Bounds on He₅H⁹⁺ (pentagonal pyramid, R = 1.25 bohr) carried over from other molecules

Two electrons move in the continuum around fixed nuclei: H is the apex of a pentagonal pyramid with every edge R, and He(1), He(2), He(3), He(4) and He(5) go round its base, where R = 1.25. In atomic units Ĥ = h₁ + h₂ + 1/r₁₂, with h = −∇²/2 − 1/r_H − 2/r_He(1) − 2/r_He(2) − 2/r_He(3) − 2/r_He(4) − 2/r_He(5). Energies omit the nuclear repulsion, 5·2/1.25 + 5·4/1.25 + 5·4/2.0225 ≈ 33.889. The point group is C5v, with H at (0, 0, 0.60) and He(1) at (1.06, 0, −0.06) and the others placed by symmetry. How well do certified results for other charges and sizes bound the energy E of its lowest singlet and triplet, with no new integral?

Bounds are rounded outwards (lower ones down, upper ones up), with L/κ and its weighted sum rounded down and the cost of missing charge up. Percentages come from the printed numbers.

Let another molecule have the certified lower bound L, and fit on some of these centres when enlarged κ times. Scaling gives κT − ΣZ/r + 1/r₁₂ ≥ L/κ with its charges Z, where T is the kinetic energy. Averaging over equivalent placings shares those charges out. From a library of solved molecules of comparable charge and size, a linear program picks some, with weights w that use no more repulsion than Ĥ has (Σw ≤ 1), and leave a share t = 1 − Σwκ ≥ 0 of T. If charges totalling z are missing once w is rounded down, they and tT are bounded like a hydrogenic atom, which costs z²/t for singlets and 5z²/(8t) for triplets. Then E is at least Σ wL/κ less that cost. Each row names a molecule, its charges and the centres that it is put on, and κ is the first two centres' distance here over that in the molecule (rounded up if irrational). The linear program is run with molecules of up to two, five and then six centres, and a run is left out if it closes under a tenth of the remaining gap to the direct upper bound below.

singlets of diatomics | L | κ | Z at H | Z at He(1) | L/κ | w
Be₂⁶⁺ (4, 4) on He(1), He(3) | −18.805 | 2.022542/2.5 ≈ 0.80902 | 0 | 1.6 | −23.245 | 0.138
N₂¹²⁺ (7, 7) on H, He(1) | −62.137 | 1.25/1 = 1.25 | 7 | 1.4 | −49.710 | 0.142
F₂¹⁶⁺ (9, 9) on He(1), He(3) | −94.620 | 2.022542/1.25 ≈ 1.61804 | 0 | 3.6 | −58.479 | 0.438
weighted sum |  | 0.99784628 | 0.994 | 1.9964 | −35.8805 | 0.718

With z = 0.006 + 5·0.0036 and t = 0.00215372, E ≥ −35.8805 − 0.2675 = −36.1480.

singlets of up to five centres | L | κ | Z at H | Z at He(1) | L/κ | w
F₂¹⁶⁺ (9, 9) on He(1), He(2) | −94.620 | 1.25/1.25 = 1 | 0 | 3.6 | −94.620 | 0.01
C₃¹⁶⁺ (6, 6, 6) on H, He(1), He(2) | −60.498 | 1.25/1 = 1.25 | 6 | 2.4 | −48.399 | 1/6
He₅⁸⁺ (2, 2, 2, 2, 2) on He(1), He(2), He(3), He(4), He(5) | −15.520 | 1.25/1.25 = 1 | 0 | 2 | −15.520 | 0.78125
weighted sum |  | 2399/2400 | 1 | 1.9985 | −21.1377 | 2299/2400

With z = 5·0.0015 and t = 1/2400, E ≥ −21.1377 − 0.1350 = −21.2727. From above, the library's best singlet trial function for this shape, that of HeH₅⁵⁺ (2, 1, 1, 1, 1, 1) on H, He(1), He(2), He(3), He(4), He(5), with κ = 0.625, has T ≤ 2.782, 1/r₁₂ ≤ 0.891 and Σ1/r ≥ 3.179 at H and 1.077 at He(1)/He(2)/He(3)/He(4)/He(5), so E ≤ 2.782/0.625² + (0.891 − 3.179 − 10·1.077)/0.625 ≤ −13.770.

triplets of diatomics | L | κ | Z at H | Z at He(1) | L/κ | w
BeLi⁵⁺ (4, 3) on H, He(1) | −15.518 | 1.25/2 = 0.625 | 4 | 0.6 | −24.829 | 0.25
Be₂⁶⁺ (4, 4) on He(1), He(3) | −18.805 | 2.022542/2.5 ≈ 0.80902 | 0 | 1.6 | −23.245 | 0.136
F₂¹⁶⁺ (9, 9) on He(1), He(3) | −94.619 | 2.022542/1.25 ≈ 1.61804 | 0 | 3.6 | −58.478 | 0.453
weighted sum |  | 0.99924884 | 1 | 1.9984 | −35.8592 | 0.839

With z = 5·0.0016 and t = 0.00075116, E ≥ −35.8592 − 0.0533 = −35.9125.

triplets of up to five centres | L | κ | Z at H | Z at He(1) | L/κ | w
F₂¹⁶⁺ (9, 9) on He(1), He(2) | −94.619 | 1.25/1.25 = 1 | 0 | 3.6 | −94.619 | 0.01
C₃¹⁶⁺ (6, 6, 6) on H, He(1), He(2) | −59.660 | 1.25/1 = 1.25 | 6 | 2.4 | −47.728 | 1/6
He₅⁸⁺ (2, 2, 2, 2, 2) on He(1), He(2), He(3), He(4), He(5) | −14.732 | 1.25/1.25 = 1 | 0 | 2 | −14.732 | 0.78125
weighted sum |  | 2399/2400 | 1 | 1.9985 | −20.4103 | 2299/2400

With z = 5·0.0015 and t = 1/2400, E ≥ −20.4103 − 0.0844 = −20.4947. From above, the library's best triplet trial function for this shape, that of HeH₅⁵⁺ (2, 1, 1, 1, 1, 1) on H, He(1), He(2), He(3), He(4), He(5), with κ = 0.625, has T ≤ 3.181, 1/r₁₂ ≤ 0.521 and Σ1/r ≥ 2.704 at H and 1.104 at He(1)/He(2)/He(3)/He(4)/He(5), so E ≤ 3.181/0.625² + (0.521 − 2.704 − 10·1.104)/0.625 ≤ −13.013.

Solving this system directly shows the losses. In brackets is each bound's distance from the direct upper bound, relative to the ionization energy (the ion's ground energy, from a separate trial function, less this level's upper bound: −9.275 + 17.601 = 8.326 for ¹A₁, −9.275 + 16.615 = 7.340 for ³E₁):

spin | direct enclosure | direct, without electron repulsion | carried lower bounds | carried upper bound
singlet | [−17.602114, −17.601633] | −18.552 (11%) | −36.1480 (223%), −21.2727 (44%) | −13.770 (46%)
triplet | [−16.61645, −16.61534] | −17.283 (9.1%) | −35.9125 (263%), −20.4947 (53%) | −13.013 (49%)